Stability against breakup of t d p K⁻ K⁻

Five point charges move in continuous three-dimensional space, with H = Σ pᵢ²/2mᵢ + Σᵢ<ⱼ qᵢqⱼ/rᵢⱼ and ħ = 1. Particles 1 to 5 are t, d, p, K⁻, K⁻, with charges +1, +1, +1, −1, −1 and masses 26.58, 17.75, 8.88, 4.672, 4.672 in muon masses, so that energies are in muonic hartree. Only Coulomb forces act, and nothing decays. E is the bottom of the spectrum, at zero total momentum, with identical particles symmetric in space. Labels such as 14 name groups of particles. Is there a bound state, and by how much?

All bounds are rounded outwards (lower ones down, upper ones up). Percentages come from the printed numbers and, except the first trial function's, are rounded down.

By the HVZ theorem the continuum starts at the lowest breakup into two fragments. A trial energy proves binding only against lower bounds on those. A fragment with no attraction counts as 0, and a pair with attraction −g/r and ν = 1/mᵢ + 1/mⱼ has −g²/(2ν). Triples are bounded below by a verified local energy (Barta) or by their pairs, and quadruples by a splitting into triples or by H₂'s clamped-nuclei curve. Upper bounds come from Gaussians or from their own breakups. Rounded outwards:
14 (t K⁻), 15: g = 1, ν = 1/26.58 + 1/4.672, energy [−1.9868, −1.9867]
24 (d K⁻), 25: g = 1, ν = 1/17.75 + 1/4.672, energy [−1.8493, −1.8492]
34 (p K⁻), 35: g = 1, ν = 1/8.88 + 1/4.672, energy [−1.5307, −1.5306]
124 (t d K⁻), 125: [−2.0868, −2.0782], at least 4.6% below its pair 14
134 (t p K⁻), 135: [−1.9954, −1.9879], at least 0.055% below its pair 14
145 (t K⁻ K⁻): [−2.0946, −2.0824], at least 4.8% below its pair 14
234 (d p K⁻), 235: [−1.8709, −1.8584], at least 0.49% below its pair 24
245 (d K⁻ K⁻): [−1.9461, −1.9352], at least 4.6% below its pair 24
345 (p K⁻ K⁻): [−1.6115, −1.5997], at least 4.5% below its pair 34
1234 (t d p K⁻), 1235: [−2.8081, −2.0782]
1245 (t d K⁻ K⁻): [−4.3763, −4.0469]
1345 (t p K⁻ K⁻): [−4.1730, −3.6787]
2345 (d p K⁻ K⁻): [−3.9484, −3.5223]

The breakups, up to symmetry, are:
fragments | their charges | energy
1245 + 3 | 0, +1 | [−4.3763, −4.0469]
234 + 15 | +1, 0 | [−3.8577, −3.8451]
134 + 25 | +1, 0 | [−3.8447, −3.8371]
1345 + 2 | 0, +1 | [−4.1730, −3.6787]
124 + 35 | +1, 0 | [−3.6175, −3.6088]
2345 + 1 | 0, +1 | [−3.9484, −3.5223]
145 + 23 | −1, +2 | [−2.0946, −2.0824]
1234 + 5 | +2, −1 | [−2.8081, −2.0782]
245 + 13 | −1, +2 | [−1.9461, −1.9352]
345 + 12 | −1, +2 | [−1.6115, −1.5997]
123 + 45 | +3, −2 | 0
The threshold is in [−4.3763, −4.0469].

A first trial function is exp(−Σ aᵢⱼrᵢⱼ²), with a₁₄ = a₁₅ = 1.9, a₂₄ = a₂₅ = 1.6, a₃₄ = a₃₅ = 0.018 and the rest zero. Its kinetic energy is (3/2)Σaν ≈ (3/2)(2 × 1.9 × 0.2517 + 2 × 1.6 × 0.2704 + 2 × 0.018 × 0.3267) ≈ 2.75. Each ⟨1/r⟩ is √(8/(πΩ)), where Ω is the pair's resistance in a network of conductances aᵢⱼ: Ω₁₂ = 0.5757, Ω₁₃ = 28.04, Ω₁₄ = Ω₁₅ = 0.4053, Ω₂₃ = 28.09, Ω₂₄ = Ω₂₅ = 0.4546, Ω₃₄ = Ω₃₅ = 27.92, Ω₄₅ = 0.5685. The potential energy is 2.103 + 0.3014 − 2 × 2.507 + 0.3011 − 2 × 2.367 − 2 × 0.3020 + 2.116 ≈ −5.53. The total, about −2.78, is 36% short of −4.3763.

Sums of such Gaussians, symmetrized and with every aᵢⱼ locally optimized as a random search adds terms, under a growing cap on their widths, give in ball arithmetic the upper bounds U. Margins are relative, and rounded down.
Gaussians | U | margin below −4.3763 | below −4.0469 (no proof) | seconds
1 | −3.26 | −25.6% | −19.5% | 0.2
4 | −3.83 | −12.5% | −5.36% | 0.9
12 | −4.00 | −8.60% | −1.16% | 2.4
35 | −4.0913 | −6.52% | 1.09% | 5.0
100 | −4.1231 | −5.79% | 1.88% | 11
300 | −4.1300 | −5.63% | 2.05% | 41

The best U is 0.083 below the fragments' own upper bound, but two upper bounds prove nothing. Binding stays unproved until 1245 + 3 and 1345 + 2 can be shown to lie above −4.1300. A separate splitting of H into triples gives E ≥ −6.479, so the binding energy is at most 2.44.

In the last trial state (⟨1/r⟩ is rounded so as to raise the energy, and ⟨r⟩ is uncertified):
pairs | qᵢqⱼ | ⟨1/r⟩ | ⟨r⟩ | ⟨r⟩ of the pair alone
12 | +1 | 1.8095 | 0.675 | –
13 | +1 | 1.2708 | 1.01 | –
14, 15 | −1 | 2.8820 | 0.545 | 0.377
23 | +1 | 1.2058 | 1.06 | –
24, 25 | −1 | 2.6431 | 0.587 | 0.406
34, 35 | −1 | 1.6373 | 0.956 | 0.490
45 | +1 | 1.7792 | 0.729 | –